Ground-state conditions on ⟨XX + YY⟩ for the spin-1/2 XY model in a field on the pendant-spin hyperoctagon lattice, J = (1, 1), h = 0.6

Spins 1/2 with Pauli matrices X, Y, Z sit on the infinite hyperoctagon lattice with one extra site hanging from every site. Its 3D cell has eight sites (A1 to A4, B1 to B4), and A3(0,1,0) is A3 shifted by (0,1,0) cells. Each cell's ten bonds form two symmetry classes:
class 1, J₁ = 1: A1–A2, A1–A3(0,1,0), A1–A4(−1,0,−1), A2–A3, A2–A4(−1,0,0), A3–A4 (making a connected net)
class 2, J₂ = 1: A1–B1, A2–B3, A3–B2, A4–B4 (to the pendant sites, making dimers)
H = Σ J (XᵢXⱼ + YᵢYⱼ) − h Σ Zᵢ counts each bond once, with h = 0.6. Bound t₂, the mean of ⟨XX + YY⟩ over the class-2 bonds, from both sides, for every periodic state that has the least energy per site, e.

Bounds and ranges are rounded outwards (lower ends down, upper ends up), and a tiny safety margin can shift even round values. Widths and percentages come from the printed numbers.

Let t₁, t₂ be the means of ⟨XX + YY⟩ over each class and m(A), m(B) those of ⟨Z⟩ over each letter's sites. Then e = 0.75 t₁ + 0.5 t₂ − 0.3 m(A) − 0.3 m(B). Averaged over spin rotations about z, a bond has ⟨XX⟩ = ⟨YY⟩ = t/2. A ground state is stationary, ⟨[H, O]⟩ = 0 for any local O. It is also stable, ⟨P†[H, P]⟩ ≥ 0, as no local operator P can lower its energy (Bratteli–Kishimoto–Robinson). Both conditions are linear in the state, so they survive averaging over symmetries.

Call A1 site 0 and its neighbours A2, A3(0,1,0), A4(−1,0,−1), B1 sites 1 to 4. Then
  [H, X₀]/2i = −0.6 Y₀ − Z₀Y₁ − Z₀Y₂ − Z₀Y₃ − Z₀Y₄
  [H, Y₀]/2i = 0.6 X₀ + Z₀X₁ + Z₀X₂ + Z₀X₃ + Z₀X₄
For P = aX₀ + ibY₀, stability reads a²(0.6 m(A) − 1.5 t₁ − 0.5 t₂) + 2ab(−0.6) + b²(0.6 m(A) − 1.5 t₁ − 0.5 t₂) ≥ 0 for all real a and b. In particular a = ±b gives 1.2 m(A) − 3t₁ − t₂ − 1.2 ≥ 0 and 1.2 m(A) − 3t₁ − t₂ + 1.2 ≥ 0.

Any state bounds e from above. These repeat a unit along the given cell vectors, perhaps with commuting or disjoint gates on top, so that interval arithmetic can evaluate them on the infinite lattice.
optimized unit | repeated by | e ≤
16 unentangled spins | (1,1,0) (1,0,1) (0,1,1) | −1.3564
16 spins with 20 commuting gates exp(−iθSᶻSᶻ), one a bond, in local axes | (1,1,0) (1,0,1) (0,1,1) | −1.4780
one 16-site cluster | (1,1,0) (1,0,1) (0,1,1) | −1.4648
one 16-site cluster joined by two 4-site gates | (1,1,0) (1,0,1) (0,1,1) | −1.4903

The matrix ⟨P†Q⟩ over any list of operators is positive semidefinite in every state. A ground state averaged over symmetries keeps its energy, so entries can be equated under translations and 24 point operations, and many vanish or coincide by spin symmetries and time reversal. Optimizing over the remaining entries, or moments, is a semidefinite program, whose dual certificate is verified in interval arithmetic. Lists are centred on A1 and B1, with 1 included, and reach is the sum of an operator's sites' distances from the centre, in bonds. This positivity uses X, Y, Z to reach 3 (96+42); H's own bond strings to reach 5 (62+26); other Pauli strings on bonds to reach 3 (91+28); products of spins two steps apart to reach 2 (135+27). Stability uses X, Y, Z to reach 3 (96+42); bond strings to reach 1 (36+9). The equations come from those short products O of two listed operators whose commutator needs no new moment. Each row minimizes and maximizes t₂, and also e where no trial energy is assumed.
row | constraints | moments | equations | t₂ | width, of the possible 4 | e | seconds for t₂
1 | positivity, and e at most the unentangled state's | 887 | 0 | −1.751 to −0.326 | 36% | ≥ −1.5384 | 3
2 | positivity, and e at most the best trial state's | 887 | 0 | −1.483 to −0.755 | 18% | ≥ −1.5384 | 3
3 | positivity and stationarity, with no trial state | 887 | 26 | −1.848 to 1.848 | 92% | −1.5363 to 1.5363 | 2
4 | row 3, and stability for P on one site | 887 | 26 | −1.848 to 0.001 | 46% | −1.5363 to −0.5999 | 3
5 | row 3, and stability for sums of one-site operators | 986 | 42 | −1.848 to −0.359 | 37% | −1.5363 to −0.5999 | 3
6 | row 5, with bond strings in those sums | 1166 | 69 | −1.825 to −0.687 | 28% | −1.5363 to −1.0335 | 4
7 | row 6 without stationarity | 1166 | 0 | −1.905 to −0.613 | 32% | −1.5381 to −1.0088 | 4
8 | row 6, and e at most the best trial state's | 1166 | 69 | −1.402 to −0.885 | 13% | ≥ −1.5363 | 5
9 | row 8 with longer lists | 3301 | 171 | −1.310 to −0.931 | 9.5% | ≥ −1.5230 | 58

A row inherits any bound of a row whose constraints it includes, where that is tighter than its own solve gave. Row 9 takes X, Y, Z to reach 4 (204+96); H's own bond strings to reach 7 (134+62); three-spin products to reach 2 (162+0) for positivity and X, Y, Z to reach 4 (204+96) for stability. The trial energy alone (row 2) leaves a window of 0.728, stability and stationarity alone (row 6) leave 1.138, and together (row 8) they leave 0.517. With no wavefunction at all, the conditions prove e ≤ −1.0335, which is weaker than even the unentangled state.

The rows' certificates aren't printed. Row 9 gives the best lower bound on e, and a trial state the best upper one. So −1.5230 ≤ e ≤ −1.4903, which is 0.1339 to 0.1666 below the unentangled state's −1.3564. Diagonalizing 16 sites with periods (1,1,0) (1,0,1) (0,1,1) gives an uncertified −1.5278, which the lower bound rules out for the infinite lattice.
The result is −1.310 ≤ t₂ ≤ −0.931, from row 9. The unentangled state has −0.844, which is ruled out, and the best trial state has −1.106. Row 8 also bounds other symmetry-averaged means:
mean | proved range
t₁ | −1.092 to −0.921
m(A) | 0.010 to 0.177
m(B) | 0.247 to 0.688
XX on A1–B3 (2 steps apart) | 0.323 to 0.468
XX on A1–A3 (2 steps apart) | 0.291 to 0.495
XX on A1–B2 (3 steps apart) | −0.475 to −0.237

At other fields, row 6 needs no trial state to give:
h | t₂ | e | width of e's range, relative to its lower end
0.2 | −1.828 to −0.899 | −1.4600 to −1.0215 | 30%
0.4 | −1.827 to −0.820 | −1.4886 to −1.0250 | 31%
0.8 | −1.809 to −0.551 | −1.6019 to −1.0546 | 34%
1 | −1.585 to −0.448 | −1.6828 to −1.1154 | 34%
1.4 | −1.161 to −0.290 | −1.8809 to −1.4057 | 25%